Choosing moments to bound the energy of a seven-site cluster with eight bonds in the Hubbard model

The seven sites have one orbital each, and the eight bonds are 1–2–3–4–5–6, 1–6, 1–7 and 3–5. The Hamiltonian is H = −t Σ hᵢⱼ + U Σ nᵢ↑nᵢ↓, where hᵢⱼ = Σσ (c†ᵢσ cⱼσ + h.c.) hops along a bond. Here t = −1 and U = 3, so energies are in units of |t|.

E₀ is the lowest energy of this finite lattice model with six electrons. Which of 12 families of constraints raise a lower bound on it most?

Bounds are rounded outwards (lower ones down, upper ones up). Unless stated otherwise, gaps and percentages come from the printed numbers.

The one-electron levels are −1.935, −1.618, −1, 0, 0.618, 1.463 and 2.473, so six free electrons close a shell below a gap of 1.000, at a total of −9.11. With the interaction, the best determinant found, which breaks spin symmetry with |n↑ − n↓| up to 0.78, gives E₀ ≤ −5.3263, and a Lanczos vector of spin 0 over 1225 determinants gives E₀ ≤ −6.0685. Their difference, 0.7422, serves as the correlation energy.

A ground state makes the matrix ⟨A†B⟩ positive semidefinite for A, B in any list of operators, and has ⟨A†(Σnᵢ − 6)⟩ = 0, so the least ⟨H⟩ under these conditions is a lower bound. The first list has 1, cᵢσ, nᵢ, nᵢ↑nᵢ↓, cᵢ↑cᵢ↓, the spins Sᵢ and their adjoints. Averaging over spin rotations and the symmetry (2↔6, 3↔5) leaves 99 unknown moments, and the bound is −9.0632. No state has the optimal moments found. They make site 3 empty, single and double with probabilities p₀ = 0.000, p₁ = 1.000 and p₂ = 0.000, for which Cauchy–Schwarz limits √(⟨h₂₃⟩² + ⟨h₃₄⟩² + ⟨h₃₅⟩²) to √(8p₁)(√p₀ + √p₂) = 0.00, yet they have √(1.394² + 1.135² + 0.642²) = 1.91.

At site 1 the equations of motion are
  [c₁↑, H] = c₂↑ + c₆↑ + c₇↑ + 3n₁↓c₁↑,
  [n₁↓c₁↑, H] = 3n₁↓c₁↑ + (n₁↓c₂↑ − S⁻₁c₂↓ + c†₂↓c₁↑c₁↓) + (n₁↓c₆↑ − S⁻₁c₆↓ + c†₆↓c₁↑c₁↓) + (n₁↓c₇↑ − S⁻₁c₇↓ + c†₇↓c₁↑c₁↓).
They suggest some of these 12 candidates, each taken together with adjoints, spin-rotated images and i ↔ j:
- Hubbard operators: nᵢ↓cᵢ↑ on the 7 sites
- bond hops: c†ᵢσ cⱼσ′ on the 8 bonds
- bond pairs: cᵢσ cⱼσ′ on the 8 bonds
- spin-dressed electrons: Sᶻᵢcⱼ↑ + S⁻ᵢcⱼ↓ on the 8 bonds
- charge-dressed electrons: nᵢcⱼ↑ on the 8 bonds
- pair-dressed holes: c†ⱼ↓cᵢ↑cᵢ↓ on the 8 bonds
- spin-3/2 operators: S⁺ᵢcⱼ↓ on the 8 bonds
- exchange operators: Sᵢ·Sⱼ on the 8 bonds
- distant charge dressings: nᵢcₖ↑ on the 9 pairs i, k two bonds apart
- distant pair dressings: c†ₖ↓cᵢ↑cᵢ↓ on the 9 pairs i, k two bonds apart
- three-site operators: the spin-½ parts of c†cc, one factor per site, on the 10 connected triples
- three-site density matrices: ρ ⪰ 0 on the 10 connected triples

Each round tries every candidate left. The table gives the share of the remaining gap that it closes, and the best is kept. A row ends when its family is kept. We stop after six rounds. Figures for sets whose bounds aren't printed use unrounded values.

candidate | round 1 | round 2 | round 3 | round 4 | round 5 | round 6
Hubbard operators | 82%
bond hops | 79% | 18% | 6% | 11% | 1% | 1%
bond pairs | 35% | 0% | 0% | 5% | 2% | 0.3%
spin-dressed electrons | 0% | 64%
charge-dressed electrons | 41% | 23% | 24% | 49%
pair-dressed holes | 48% | 9% | 14% | 25% | 45%
spin-3/2 operators | 0% | 0% | 2% | 0% | 0% | 0%
exchange operators | 0% | 0% | 0.1% | 0.3% | 0% | 0%
distant charge dressings | 4% | 8% | 5% | 19% | 21% | 22%
distant pair dressings | 5% | 6% | 9% | 20% | 29% | 23%
three-site operators | 0% | 14% | 37%
three-site density matrices | 78% | 50% | 30% | 32% | 13% | 6%

round | added | moments | largest block | seconds for the kept set | E₀ ≥ | gap/correlation energy
1 | Hubbard operators | 136 | 10 | 0.05 | −6.5964 | 71%
2 | spin-dressed electrons | 269 | 19 | 0.09 | −6.2601 | 26%
3 | three-site operators | 1304 | 49 | 2.6 | −6.1889 | 16%
4 | charge-dressed electrons | 1588 | 58 | 5.0 | −6.1303 | 8.3%
5 | pair-dressed holes | 1931 | 67 | 5.7 | −6.1027 | 4.6%
6 | distant pair dressings | 2343 | 76 | 8.4 | −6.0948 | 3.5%

The spin-dressed electrons work together with the Hubbard operators: they raise the bound by under 0.001 in round 1, but by 0.3363 in round 2. Once the Hubbard operators are in, the gain from bond hops falls from 2.355 to 0.095. Leaving one family out of the final set multiplies its gap by 2.4 (Hubbard operators), 4.2 (spin-dressed electrons), 3.0 (three-site operators), 2.6 (charge-dressed electrons), 1.67 (pair-dressed holes) and 1.30 (distant pair dressings).

Here are some uncertified moments of the optima found, beside the symmetry-averaged trial state's. Spin correlations are left out where the energy needn't fix them yet.

moment | round 1 | round 2 | round 6 | trial state
⟨n₁⟩ | 0.817 | 0.864 | 0.870 | 0.872
⟨n₂⟩ | 0.835 | 0.805 | 0.800 | 0.799
⟨n₃⟩ | 0.872 | 0.913 | 0.917 | 0.918
⟨n₄⟩ | 0.894 | 0.867 | 0.868 | 0.868
⟨n₇⟩ | 0.875 | 0.834 | 0.828 | 0.825
⟨n₁↑n₁↓⟩ | 0.094 | 0.108 | 0.117 | 0.120
⟨n₂↑n₂↓⟩ | 0.054 | 0.069 | 0.077 | 0.079
⟨n₃↑n₃↓⟩ | 0.088 | 0.117 | 0.129 | 0.133
⟨n₄↑n₄↓⟩ | 0.039 | 0.061 | 0.071 | 0.075
⟨n₇↑n₇↓⟩ | 0.027 | 0.040 | 0.043 | 0.044
⟨h₁₂⟩ | −0.951 | −0.933 | −0.921 | −0.914
⟨h₁₇⟩ | −1.170 | −1.191 | −1.181 | −1.198
⟨h₂₃⟩ | −1.206 | −1.279 | −1.308 | −1.322
⟨h₃₄⟩ | −0.878 | −0.852 | −0.845 | −0.855
⟨h₃₅⟩ | −0.685 | −0.685 | −0.687 | −0.679
⟨S₁·S₂⟩ | – | −0.163 | −0.135 | −0.131
⟨S₁·S₇⟩ | – | −0.290 | −0.275 | −0.280
⟨S₂·S₃⟩ | – | −0.305 | −0.299 | −0.301
⟨S₃·S₄⟩ | – | −0.120 | −0.110 | −0.108

The mean occupations per one-electron orbital, each rounded on its own, are:

level | round 1 | round 2 | round 6 | trial state
−1.935 | 1.891 | 1.914 | 1.902 | 1.904
−1.618 | 1.807 | 1.867 | 1.877 | 1.883
−1.000 | 1.489 | 1.590 | 1.627 | 1.645
0.000 | 0.620 | 0.380 | 0.346 | 0.329
0.618 | 0.159 | 0.128 | 0.117 | 0.110
1.463 | 0.032 | 0.068 | 0.068 | 0.066
2.473 | 0.001 | 0.053 | 0.064 | 0.063

With the multipliers checked in interval arithmetic, the families kept give −6.0948 ≤ E₀ ≤ −6.0685. For other values of U, here is the bracket with the first list and Hubbard operators, and the share of it that one more family closes.

U | −8 | −2 | 1 | 2 | 4 | 8 | 16
E₀ ≤ | −26.533 | −12.358 | −7.840 | −6.834 | −5.489 | −4.209 | −3.354
E₀ ≥ | −27.203 | −12.564 | −7.923 | −7.128 | −6.217 | −5.395 | −4.815
bond hops | 4% | 6% | 8% | 17% | 18% | 13% | 10%
bond pairs | 0% | 0% | 0% | 0% | 0% | 0% | 0%
spin-dressed electrons | 18% | 45% | 65% | 64% | 64% | 64% | 64%
charge-dressed electrons | 50% | 49% | 34% | 25% | 23% | 30% | 44%
pair-dressed holes | 31% | 27% | 17% | 12% | 8% | 6% | 3%
spin-3/2 operators | 0% | 0% | 0% | 0% | 0% | 0% | 0%
exchange operators | 0% | 0% | 0% | 0% | 0% | 0% | 0%
distant charge dressings | 7% | 16% | 16% | 12% | 6% | 4% | 6%
distant pair dressings | 3% | 9% | 8% | 8% | 4% | 3% | 2%
three-site operators | 16% | 33% | 26% | 19% | 11% | 7% | 4%
three-site density matrices | 47% | 41% | 37% | 44% | 55% | 68% | 81%